The equation of state of the ionic t–V model on the sawtooth chain

Spinless fermions move on an infinite one-dimensional lattice with sites A and B in each cell. Each cell's bonds, with the far end's cell offset in brackets, are of two types:
  α (base): A–A(1), with t = 1, V = 2
  β (teeth): A–B, B–A(1), with t = 0.7, V = 1.4
Coordination numbers are 4 for A, and 2 for B.

  H = Σ_bonds [−t T_ij + V n_i n_j] + Σ_sites ε n_i,

with T_ij = c†_i c_j + h.c. and n_i = c†_i c_i. Here ε = 1 on A; ε = −1 on B. Let e(n) be the ground-state energy per site at n fermions per site. What do bounds on it prove about the chemical potential, the charge gap at n = 1/2 and phase separation?

Bounds are rounded outwards (lower ones down, upper ones up), and the lines' intercepts down; a tiny safety margin can shift even round values. Percentages come from the printed numbers.

Lower bounds come from Anderson's argument. In a symmetry-averaged state equivalent terms have equal means, so one cell of H − μ Σ n_i has the same mean as any cluster operator h with the same total coefficient for each type of term. That mean is at least the lowest level of h over all particle numbers. The coefficients are optimized on the sites A0 B0 A1 B1 A2 A3, and then on A0 B0 A1 B1 A2 B2 A3 B3 A4 B4 A5 B5 A6, there with T_ij and n_i n_j allowed on further pairs, in 4 s a point. Sites are named by position, so B1 is site B of cell 1. Upper bounds are from matrix-product states of bond dimension up to 56. The gap between the two is given relative to the energy that the upper bound gains over uncorrelated sites, filled at random so as to minimize just the on-site terms.

At n = 1/2, with sites numbered from 1 as listed, the coefficients on six sites, at μ = 0.75, round to
  h = −0.52 T_13 − 0.38 T_35 − 0.1 T_56 + 0.01 T_12 − 0.57 T_23 − 0.7 T_34 − 0.14 T_45 + 0.84 n_1 n_3 + 1.02 n_3 n_5 + 0.14 n_5 n_6 + 0.29 n_1 n_2 + 0.83 n_2 n_3 + 1.08 n_3 n_4 + 0.6 n_4 n_5 − 0.26 n_1 + 0.96 n_3 − 0.51 n_5 + 0.06 n_6 − 0.54 n_2 − 1.21 n_4.
With 0, 1, 2, … fermions the lowest levels are about 0.00, −1.54, −2.098, −2.098, −2.067, −1.71, 3.30. The proved minimum gives e ≥ [−2.0980 + 0.75]/2 = −0.6740.

The table's other lower bounds, including all those on 13 sites, come from separate certificates that are not shown. Unless stated otherwise, what follows uses the better lower bound in each row. Each certificate holds at every density, as a line of slope μ below e(n).
n | lower bound, 6 sites | lower bound, 13 sites | upper bound | uncorrelated sites | gap | the better bound's line
1/6 | −0.4001 | −0.3632 | −0.3570 | −0.1667 | 3.3% | −0.0934 − 1.619n
1/4 | −0.5166 | −0.4770 | −0.4727 | −0.2500 | 1.9% | −0.1968 − 1.121n
1/3 | −0.5731 | −0.5553 | −0.5530 | −0.3333 | 1.0% | −0.2797 − 0.827n
3/8 | −0.5995 | −0.5868 | −0.5855 | −0.3750 | 0.62% | −0.3176 − 0.718n
1/2 | −0.6740 | −0.6698 | −0.6696 | −0.5000 | 0.12% | −1.4668 + 1.594n
2/3 | −0.1897 | −0.1682 | −0.1590 | 0.2444 | 2.3% | −2.7369 + 3.853n
3/4 | 0.1877 | 0.2289 | 0.2415 | 0.7000 | 2.7% | −4.2606 + 5.986n
5/6 | 0.8179 | 0.8346 | 0.8444 | 1.2111 | 2.7% | −6.0713 + 8.287n
7/8 | 1.1749 | 1.1984 | 1.2057 | 1.4875 | 2.6% | −6.821 + 9.165n
Exactly, e(0) = 0 and e(1) = 2.4.

Since e is convex, its slopes on either side of n lie between those of any chords to a lower and a higher density. The best chords give:
  n = 1/6: μ ≥ (−0.3632 − 0)/(1/6) ≥ −2.18 and μ ≤ (−0.4727 + 0.3632)/(1/12) ≤ −1.31
  n = 1/4: μ ≥ (−0.4770 + 0.3570)/(1/12) ≥ −1.44 and μ ≤ (−0.5530 + 0.4770)/(1/12) ≤ −0.91
  n = 1/3: μ ≥ (−0.5553 + 0.4727)/(1/12) ≥ −1.00 and μ ≤ (−0.5855 + 0.5553)/(1/24) ≤ −0.72
  n = 3/8: μ ≥ (−0.5868 + 0.5530)/(1/24) ≥ −0.82 and μ ≤ (−0.6696 + 0.5868)/0.125 ≤ −0.66
  n = 1/2: μ ≥ (−0.6698 + 0.5855)/0.125 ≥ −0.68 and μ ≤ (−0.1590 + 0.6698)/(1/6) ≤ 3.07
  n = 2/3: μ ≥ (−0.1682 + 0.6696)/(1/6) ≥ 3.00 and μ ≤ (0.2415 + 0.1682)/(1/12) ≤ 4.92
  n = 3/4: μ ≥ (0.2289 + 0.1590)/(1/12) ≥ 4.65 and μ ≤ (0.8444 − 0.2289)/(1/12) ≤ 7.39
  n = 5/6: μ ≥ (0.8346 − 0.2415)/(1/12) ≥ 7.11 and μ ≤ (1.2057 − 0.8346)/(1/24) ≤ 8.91
  n = 7/8: μ ≥ (1.1984 − 0.8444)/(1/24) ≥ 8.49 and μ ≤ (2.4 − 1.1984)/0.125 ≤ 9.62
The charge gap at n = 1/2, the jump of the slope, is at most 3.07 + 0.68 = 3.75. Chords cannot show that it is positive.

If two densities coexist, e is linear between them. That rules out these pairs, and any that enclose them:
  0 and 1/4: mixed with weights 1/3 and 2/3, they have energy at least −0.3180, but e(1/6) ≤ −0.3570;
  1/6 and 1/3: mixed with weights 1/2 and 1/2, they have energy at least −0.4593, but e(1/4) ≤ −0.4727;
  1/4 and 3/8: mixed with weights 1/3 and 2/3, they have energy at least −0.5502, but e(1/3) ≤ −0.5530;
  1/3 and 1/2: mixed with weights 3/4 and 1/4, they have energy at least −0.5840, but e(3/8) ≤ −0.5855;
  3/8 and 2/3: mixed with weights 4/7 and 3/7, they have energy at least −0.4074, but e(1/2) ≤ −0.6696;
  1/2 and 3/4: mixed with weights 1/3 and 2/3, they have energy at least −0.0707, but e(2/3) ≤ −0.1590;
  2/3 and 5/6: mixed with weights 1/2 and 1/2, they have energy at least 0.3332, but e(3/4) ≤ 0.2415;
  3/4 and 7/8: mixed with weights 1/3 and 2/3, they have energy at least 0.8752, but e(5/6) ≤ 0.8444;
  5/6 and 1: mixed with weights 3/4 and 1/4, they have energy at least 1.2259, but e(7/8) ≤ 1.2057.

At a given μ the density minimizes e − μn. A line a + sn and a trial value Φ of e − μn then require a + (s − μ)n ≤ Φ.
  At μ = 0.5 the state with n = 1/2 reaches −0.9196, so n ≥ (−0.9196 + 0.3176)/(−0.718 − 0.5) ≥ 0.49 and n ≤ (−0.9196 + 1.4668)/(1.594 − 0.5) ≤ 0.51.
  At μ = 2.5 the state with n = 1/2 reaches −1.9196, so n ≥ (−1.9196 + 1.4668)/(1.594 − 2.5) ≥ 0.49 and n ≤ (−1.9196 + 2.7369)/(3.853 − 2.5) ≤ 0.61.
  At μ = 5 the state with n = 3/4 reaches −3.5085, so n ≥ (−3.5085 + 2.7369)/(3.853 − 5) ≥ 0.67 and n ≤ (−3.5085 + 4.2606)/(5.986 − 5) ≤ 0.77.
  At μ = 7 the state with n = 3/4 reaches −5.0085, so n ≥ (−5.0085 + 4.2606)/(5.986 − 7) ≥ 0.73 and n ≤ (−5.0085 + 6.0713)/(8.287 − 7) ≤ 0.83.